Two-electron density-matrix bounds for formaldonitrone (H₂CNHO) with its H1–C–N–O dihedral at 40°, (6e, 6o)

The model geometry is planar Cs, with these bond lengths in Å: C–N 1.30; N–O 1.24; C–H1 1.08; C–H2 1.08; N–H3 1.03. Angles: O–N–C 129°, H1–C–N 118°, H2–C–N 118°, H3–N–C 115°. Dihedral: H1–C–N–O 0°. From there the two halves turn rigidly about C–N, until the dihedral H1–C–N–O is 40°. H is the Coulomb Hamiltonian of 6 electrons in the 6 natural orbitals of a singlet CASSCF/cc-pVDZ solution, with 9 inner orbitals kept full. This finite model is defined by its integrals in double precision, and its lower bounds say nothing about the continuum.

Orbitals (main atomic weights):
1: σ(C–N, C–H2); N 2p 33%, C 2s 24%, C 2p 20%
2: σ(C–N, C–H2); C 2p 47%, H2 1s 32%
3: mixed; C 2p 53%, N 2p 28%
4: π*(C–N, N–O); C 2p 46%, N 2p 36%
5: σ*(C–N, C–H2); C 2s 36%, H2 1s 30%, C 2p 13%
6: σ*(C–N, C–H2); C 2p 47%, H2 1s 24%

The determinant Φ with occupations |222000⟩ lies at −168.7906 hartree. E is H's lowest singlet eigenvalue, in millihartree (mEh) from there, and −E will be called the correlation energy. How closely does each positivity condition bound E, and what does it forbid?

Energy bounds are rounded outwards (lower ones down, upper ones up). The gaps and percentages that follow come from the printed numbers, and are rounded down where marked ≥.

⟨H⟩ is linear in the one- and two-electron density matrices (the moments), so its minimum under conditions that every state obeys is a lower bound, here certified in interval arithmetic. The minimizing moments are called the optimum. With annihilators a, occupations n = a†a and their total N, ⟨B†B⟩ ≥ 0 for any linear combination B of monomials aa (D), a†a† (Q) or a†a (G). For aaa (T1) or a†aa (T2), the three-electron terms cancel in ⟨B†B + BB†⟩ ≥ 0. The moments are spin-invariant, and obey the sum rules ⟨X(N − 6)⟩ = ⟨XS_z⟩ = 0 for X = 1 or a†a. So the 6 electrons form 6 singlet and 9 triplet pairs, as do the 6 holes. The 372 distinct moments fill blocks of these sizes.
operators | size
D, Q, spin 0 | 21
D, Q, spin 1 | 15
G, spin 0 | 36
G, spin 1 | 36
T1, spin 1/2 | 70
T1, spin 3/2 | 20
T2, spin 1/2 | 216
T2, spin 3/2 | 90

H couples Φ by V = 145 mEh to a function with occupations |220200⟩ that lies Δ = 482 above it, so those two alone reach about Δ/2 − √(V² + Δ²/4) = −40. Full CI (175 singlet functions) gives a state Ψ with the leading weights |222000⟩ 0.922, |220200⟩ 0.054, |121110⟩ 0.0053, |211101⟩ 0.0039, |112011⟩ 0.0035, |202002⟩ 0.0023 and occupations 1.983, 1.979, 1.878, 0.122, 0.020, 0.017. Ψ proves E ≤ −87.3335 and is numerically exact, so a lower bound's gap to that is its own slack. Among cheaper upper bounds, CISD (55 functions) gives −83.7, CISDT (120 functions) gives −83.8 and CISDTQ (165 functions) gives −87.302.

In the ladder, Pauli caps each spin orbital at one electron. An eigenvalue is the least value of a condition's mean square over B with coefficients of norm 1, and the last column has those below −10⁻⁵ of the next two conditions, at each optimum.
conditions | E ≥ | gap | gap over −E | seconds | eigenvalues
D | −2573 | 2485.6665 | 2846% | 0.08 | Q −2.0, G −6.0
D+Pauli | −1501 | 1413.6665 | 1619% | 0.07 | Q −1.0, G −3.6
DQ | −290 | 202.6665 | 232% | 0.1 | G −0.70, T1 −0.14
DG | −96.14 | 8.8065 | 10% | 0.2 | Q −0.030, T1 −0.028
DQG | −93.33 | 5.9965 | 6.9% | 0.2 | T1 −0.0041, T2 −0.0063
DQG+T1 | −88.496 | 1.1625 | 1.3% | 0.3 | T2 −0.0014
DQG+T2 | −87.4882 | 0.1547 | 0.18% | 1.8 | –
DQG+T1+T2 | −87.4878 | 0.1543 | 0.18% | 1.8 | –

D alone lets orbital 2 [σ(C–N, C–H2)] hold 2.97 electrons, and Pauli closes 43% of the D gap.

The D+Pauli optimum violates Q, for example on orbitals 1, 2 [σ(C–N, C–H2)]. Take B₁ = a†₂↑a†₂↓ and B₂ = a†₁↑a†₁↓.
rounded mean of | Ψ | D+Pauli
B₁†B₁ = (1−n₂↑)(1−n₂↓) = 1 − n₂↑ − n₂↓ + n₂↑n₂↓ | 0.006 | 0.570
B₂†B₂ = (1−n₁↑)(1−n₁↓) = 1 − n₁↑ − n₁↓ + n₁↑n₁↓ | 0.003 | 0.436
B₁†B₂ = a₂↓a₂↑a†₁↑a†₁↓ = a†₁↑a†₁↓a₂↓a₂↑ | 0.003 | −1.464
In the last column the cross term's size exceeds the Cauchy–Schwarz limit √(0.570×0.436) = 0.499. For B = B₁ + B₂, ⟨B†B⟩ = 0.570 + 0.436 − 2×1.464 = −1.922, against 0.015 in Ψ. In all, Q closes 86% of the D+Pauli gap. Imposing this 2×2 block alone gives E ≥ −1283, or 18% of the gain from Q. All of Q on these 2 orbitals gives E ≥ −970, or 44% of that gain.

The DQ optimum violates G, for example on orbitals 1 [σ(C–N, C–H2)], 3 [mixed], 4 [π*(C–N, N–O)] and 5 [σ*(C–N, C–H2)]. Take B₁ = a†₄↑a₃↑, B₂ = a†₃↓a₄↓ and B₃ = a†₁↑a₅↑.
rounded mean of | Ψ | DQ
B₁†B₁ = n₃↑(1−n₄↑) = n₃↑ − n₃↑n₄↑ | 0.938 | 0.932
B₂†B₂ = (1−n₃↓)n₄↓ = n₄↓ − n₃↓n₄↓ | 0.059 | 0.068
B₃†B₃ = (1−n₁↑)n₅↑ = n₅↑ − n₁↑n₅↑ | 0.006 | 0.052
B₁†B₂ = a†₃↑a₄↑a†₃↓a₄↓ = a†₃↑a†₃↓a₄↓a₄↑ | −0.226 | −0.253
B₁†B₃ = a†₃↑a₄↑a†₁↑a₅↑ = −a†₁↑a†₃↑a₅↑a₄↑ | −0.013 | −0.217
B₂†B₃ = a†₄↓a₃↓a†₁↑a₅↑ = −a†₁↑a†₄↓a₅↑a₃↓ | 0.005 | −0.004
For B = B₁ + 2B₂ + 2B₃, the last column gives ⟨B†B⟩ = 0.932 + 4×0.068 + 4×0.052 − 4×0.253 − 4×0.217 − 8×0.004 = −0.500, against 0.282 in Ψ. In all, G closes 97% of the DQ gap. Imposing this 3×3 block alone gives E ≥ −270.8, or 9.8% of the gain from G. All of G on these 4 orbitals gives E ≥ −230.9, or 30% of that gain.

The DG optimum violates Q, for example on orbitals 2 [σ(C–N, C–H2)], 3 [mixed] and 4 [π*(C–N, N–O)]. Take B₁ = a†₄↑a†₄↓, B₂ = a†₃↑a†₃↓ and B₃ = a†₂↑a†₂↓.
rounded mean of | Ψ | DG
B₁†B₁ = (1−n₄↑)(1−n₄↓) = 1 − n₄↑ − n₄↓ + n₄↑n₄↓ | 0.933 | 0.931
B₂†B₂ = (1−n₃↑)(1−n₃↓) = 1 − n₃↑ − n₃↓ + n₃↑n₃↓ | 0.055 | 0.065
B₃†B₃ = (1−n₂↑)(1−n₂↓) = 1 − n₂↑ − n₂↓ + n₂↑n₂↓ | 0.006 | 0.005
B₁†B₂ = a₄↓a₄↑a†₃↑a†₃↓ = a†₃↑a†₃↓a₄↓a₄↑ | −0.226 | −0.238
B₁†B₃ = a₄↓a₄↑a†₂↑a†₂↓ = a†₂↑a†₂↓a₄↓a₄↑ | −0.012 | −0.043
B₂†B₃ = a₃↓a₃↑a†₂↑a†₂↓ = a†₂↑a†₂↓a₃↓a₃↑ | 0.003 | −0.008
For B = B₁ + 3B₂ + 3B₃, the last column gives ⟨B†B⟩ = 0.931 + 9×0.065 + 9×0.005 − 6×0.238 − 6×0.043 − 18×0.008 = −0.269, against 0.108 in Ψ. In all, Q closes 32% of the DG gap. Imposing this 3×3 block alone gives E ≥ −95.67, or 17% of the gain from Q. All of Q on these 3 orbitals gives E ≥ −95.66, or 17% of that gain.

The DQG optimum violates T1, for example on orbitals 1, 2 [σ(C–N, C–H2)] and 5, 6 [σ*(C–N, C–H2)]. Take B₁ = a₆↑a₁↓a₁↑ and B₂ = a₅↑a₂↑a₁↓ (braces are anticommutators).
rounded mean of | Ψ | DQG
{B₁†, B₁} = n₁↑n₁↓n₆↑ + (1−n₁↑)(1−n₁↓)(1−n₆↑) = 1 − n₁↑ − n₁↓ − n₆↑ + n₁↑n₁↓ + n₁↑n₆↑ + n₁↓n₆↑ | 0.0073 | 0.0080
{B₂†, B₂} = n₁↓n₂↑n₅↑ + (1−n₁↓)(1−n₂↑)(1−n₅↑) | 0.0048 | 0.0030
{B₁†, B₂} = −[n₁↓ + (1−n₁↓)]a†₁↑a†₆↑a₅↑a₂↑ = −a†₁↑a†₆↑a₅↑a₂↑ | −0.0054 | −0.0057
In the last column the cross term's size exceeds the Cauchy–Schwarz limit √(0.0080×0.0030) = 0.0049. For B = B₁ + 2B₂, ⟨B†B + BB†⟩ = 0.0080 + 4×0.0030 − 4×0.0057 = −0.0028, against 0.0049 in Ψ. In all, T1 closes 81% of the DQG gap. Imposing this 2×2 block alone gives E ≥ −93.23, or 2.1% of the gain from T1. All of T1 on these 4 orbitals gives E ≥ −92.32, or 21% of that gain.

The DQG optimum violates T2, for example on orbitals 1 [σ(C–N, C–H2)], 3 [mixed], 4 [π*(C–N, N–O)] and 5 [σ*(C–N, C–H2)]. Take B₁ = a†₅↓a₃↑a₁↑, B₂ = a†₁↓a₅↑a₃↑ and B₃ = a†₃↓a₄↑a₃↑.
rounded mean of | Ψ | DQG
{B₁†, B₁} = n₁↑n₃↑(1−n₅↓) + (1−n₁↑)(1−n₃↑)n₅↓ = n₅↓ + n₁↑n₃↑ − n₁↑n₅↓ − n₃↑n₅↓ | 0.9277 | 0.9254
{B₂†, B₂} = (1−n₁↓)n₃↑n₅↑ + n₁↓(1−n₃↑)(1−n₅↑) | 0.0592 | 0.0634
{B₃†, B₃} = n₃↑(1−n₃↓)n₄↑ + (1−n₃↑)n₃↓(1−n₄↑) | 0.0025 | 0.0018
{B₁†, B₂} = [n₃↑ + (1−n₃↑)]a†₁↑a†₁↓a₅↓a₅↑ = a†₁↑a†₁↓a₅↓a₅↑ | −0.0443 | −0.0487
{B₁†, B₃} = [n₃↑ + (1−n₃↑)]a†₁↑a†₃↓a₅↓a₄↑ = a†₁↑a†₃↓a₅↓a₄↑ | −0.0276 | −0.0394
{B₂†, B₃} = −[n₃↑ + (1−n₃↑)]a†₃↓a†₅↑a₄↑a₁↓ = −a†₃↓a†₅↑a₄↑a₁↓ | 0.0083 | 0.0116
For B = B₁ − 3B₂ + 18B₃, the last column gives ⟨B†B + BB†⟩ = 0.9254 + 9×0.0634 + 324×0.0018 + 6×0.0487 − 36×0.0394 − 108×0.0116 = −0.2998, against 0.6463 in Ψ. In all, T2 closes 97% of the DQG gap. Imposing this 3×3 block alone gives E ≥ −93.27, or 1.0% of the gain from T2. All of T2 on these 4 orbitals gives E ≥ −92.93, or 6.8% of that gain.

T2 closes 87% of the DQG+T1 gap. Its eigenvalue −0.0014 at that optimum belongs to B = 0.58 a†₃↓a₄↓a₃↑ − 0.31 n₄↑a₃↑ − 0.31 n₃↑a₄↑ − 0.28 n₄↓a₄↑ + 0.28 n₃↓a₄↑ + …

The optima's moments, here and above, are uncertified. In this selection, n with no arrow counts both spins, and S is an orbital's spin.
rounded mean of | Ψ | DQG+T1+T2 | DQG+T1 | DQG | DQ
n₁ | 1.983 | 1.983 | 1.983 | 1.980 | 1.896
n₂ | 1.979 | 1.979 | 1.978 | 1.978 | 1.896
n₃ | 1.878 | 1.878 | 1.877 | 1.867 | 1.864
n₄ | 0.122 | 0.122 | 0.123 | 0.133 | 0.136
n₅ | 0.020 | 0.021 | 0.021 | 0.022 | 0.104
n₆ | 0.017 | 0.017 | 0.018 | 0.020 | 0.104
a†₄↑a†₄↓a₃↓a₃↑ | −0.226 | −0.226 | −0.227 | −0.238 | −0.253
a†₆↑a†₆↓a₂↓a₂↑ | −0.050 | −0.050 | −0.052 | −0.060 | −0.218
a†₅↑a†₅↓a₁↓a₁↑ | −0.044 | −0.045 | −0.046 | −0.049 | −0.208
S₃·S₄ | −0.005 | −0.005 | −0.005 | −0.003 | 0.000

So −87.4878 ≤ E ≤ −87.3335. CISD provably holds at least 83.7/93.33 ≥ 89.6% of the correlation energy by DQG, and 83.7/87.4878 ≥ 95.6% by DQG+T1+T2.